The magnetization curve of the spin-(1, ½) Heisenberg sawtooth chain

Each cell n ∈ ℤ has spins aₙ and bₙ of lengths 1 and ½ (ħ = 1), and

H = H₀ − h Sᶻ_total, with H₀ = Σₙ [aₙ·bₙ + bₙ·aₙ₊₁ + 0.25 aₙ·aₙ₊₁].

Bound M, the ground state's Sᶻ per cell, for h ≥ 0.

Bounds on energies, M and h are rounded outwards (lower ones down, upper ones up). Widths come from the printed bounds.

Let e(h) be the ground-state energy per cell. At h = 1.75, the translates of

K = 0.75 a₂·b₂ + 0.25 a₃·b₃ + 0.5 b₁·a₂ + 0.5 b₂·a₃ + 0.25 a₂·a₃ − aᶻ₂ − 0.75 aᶻ₃ − 0.5 bᶻ₁ − bᶻ₂ − 0.25 bᶻ₃

add up to H. The cluster also holds a₁, which this operator leaves free but the sectors count. The lowest sectors of K begin at −2.156 for total Sᶻ = −½ (48 states), −2.156 for ½ (48), −2.156 for 3/2 (35) and −2.155 for 5/2 (18). So e(1.75) ≥ −2.156.

Below, L ≤ e comes in the same way from clusters of up to seven spins, with the best added operator that cancels between translates. These are separate certificates, which are not printed, and L(1.75) = −2.1215 improves on the bound from K. A matrix-product state with ⟨H₀⟩ ≤ ε and magnetization m (both rounded safely) gives e ≤ U = ε − hm, rounded up. Reversing all spins shows that M ≥ 0 for h > 0. A ground state at h is a trial state at h′, so (h′ − h)M ≤ U(h) − L(h′), and the best h′ on each side gives the last column. A cluster certificate proves M = 1.5 for h > 3.001.

h | ε | m | U | L | proved M
0 | −1.2462 | 0.5 | −1.2462 | −1.24632 | within ±0.51
0.25 | −1.2462 | 0.5 | −1.3712 | −1.37128 | 0.49952 to 0.50016
0.5 | −1.2462 | 0.5 | −1.4962 | −1.49629 | 0.49976 to 0.50022
0.75 | −1.2462 | 0.5 | −1.6212 | −1.62131 | 0.49984 to 0.50030
1 | −1.2462 | 0.5 | −1.7462 | −1.74632 | 0.49989 to 0.50040
1.25 | −1.2462 | 0.5 | −1.8712 | −1.87136 | 0.49992 to 0.50060
1.5 | −1.2462 | 0.5 | −1.9962 | −1.99642 | 0.4999 to 0.5012
1.75 | −1.2462 | 0.5 | −2.1212 | −2.1215 | 0.49 to 0.69
2 | −0.8175 | 0.7292 | −2.2759 | −2.293 | 0.61 to 0.86
2.25 | −0.5745 | 0.8439 | −2.4732 | −2.49 | 0.72 to 0.98
2.5 | −0.3256 | 0.9486 | −2.6971 | −2.717 | 0.82 to 1.05
2.75 | 0.018 | 1.0791 | −2.9495 | −2.9596 | 0.93 to 1.21
3 | 1.25001 | 1.5 | −3.24999 | −3.25001 | 1.16 to 1.5
3.25 | 1.25 | 1.5 | −3.625 | −3.625 | 1.5

The trial energy −1.2462 − 0.5h exceeds L(0) by at most 0.00012 and L(1.75) by at most 0.0003, so 0.5 − 0.00012/h ≤ M ≤ 0.5 + 0.0003/(1.75 − h) in between. For 0.4375 ≤ h ≤ 1.3125, this keeps M within 0.49972 to 0.50069, where 1/2 is 1/3 of saturation. The trial state at h = 0 has, averaged over n, ⟨aᶻₙ⟩ = 0.764, ⟨bᶻₙ⟩ = −0.264, ⟨aₙ·bₙ⟩ = −0.723, ⟨bₙ·aₙ₊₁⟩ = −0.723 and ⟨aₙ·aₙ₊₁⟩ = 0.799.

At h = 1, the rows 0.25 and 1.75 give (−1.37128 + 1.7462)/0.75 ≤ M ≤ (−1.7462 + 2.1215)/0.75. That interval depends on the cluster (a run of sites in the order a₁, b₁, a₂, …) as follows. The row a₁…b₃ beats the −2.156 of K on the same cluster, because K has only simple weights and no other added operator.

best of up to three clusters of each length, by the sum of both L | L(0.25) | L(1.75) | M(1) | width, as a part of saturation | time
a₁b₁a₂ | −1.402 | −2.361 | 0.45 to 0.82 | 25% | 0.07 s
a₁…b₂ | −1.3751 | −2.148 | 0.494 to 0.536 | 2.8% | 0.1 s
b₁…b₃ | −1.3732 | −2.138 | 0.497 to 0.523 | 1.7% | 0.2 s
a₁…b₃ | −1.37168 | −2.12194 | 0.4993 to 0.5010 | 0.11% | 0.4 s
first table (up to 7 spins) | −1.37128 | −2.1215 | 0.49989 to 0.50040 | 0.034% | 3 s

The rounded table can't prove an exactly flat plateau, but it limits how wide one can be. A state of magnetization M has ⟨H₀⟩ ≥ L + hM for every row of the first table. To be a ground state it must lie at or below every trial energy, which is possible only between the fields listed here for chosen values of M.

M | ⟨H₀⟩ ≥ | lowest h | highest h
0 | −1.24632 | 0 | (−1.2462 + 1.24632)/0.5 ≤ 0.01
1/2 | −1.24628 | 0 | (−0.8175 + 1.24628)/(0.7292 − 0.5) ≤ 1.88
1 | −0.2096 | (−0.2096 + 0.5745)/(1 − 0.8439) ≥ 2.33 | (0.018 + 0.2096)/(1.0791 − 1) ≤ 2.88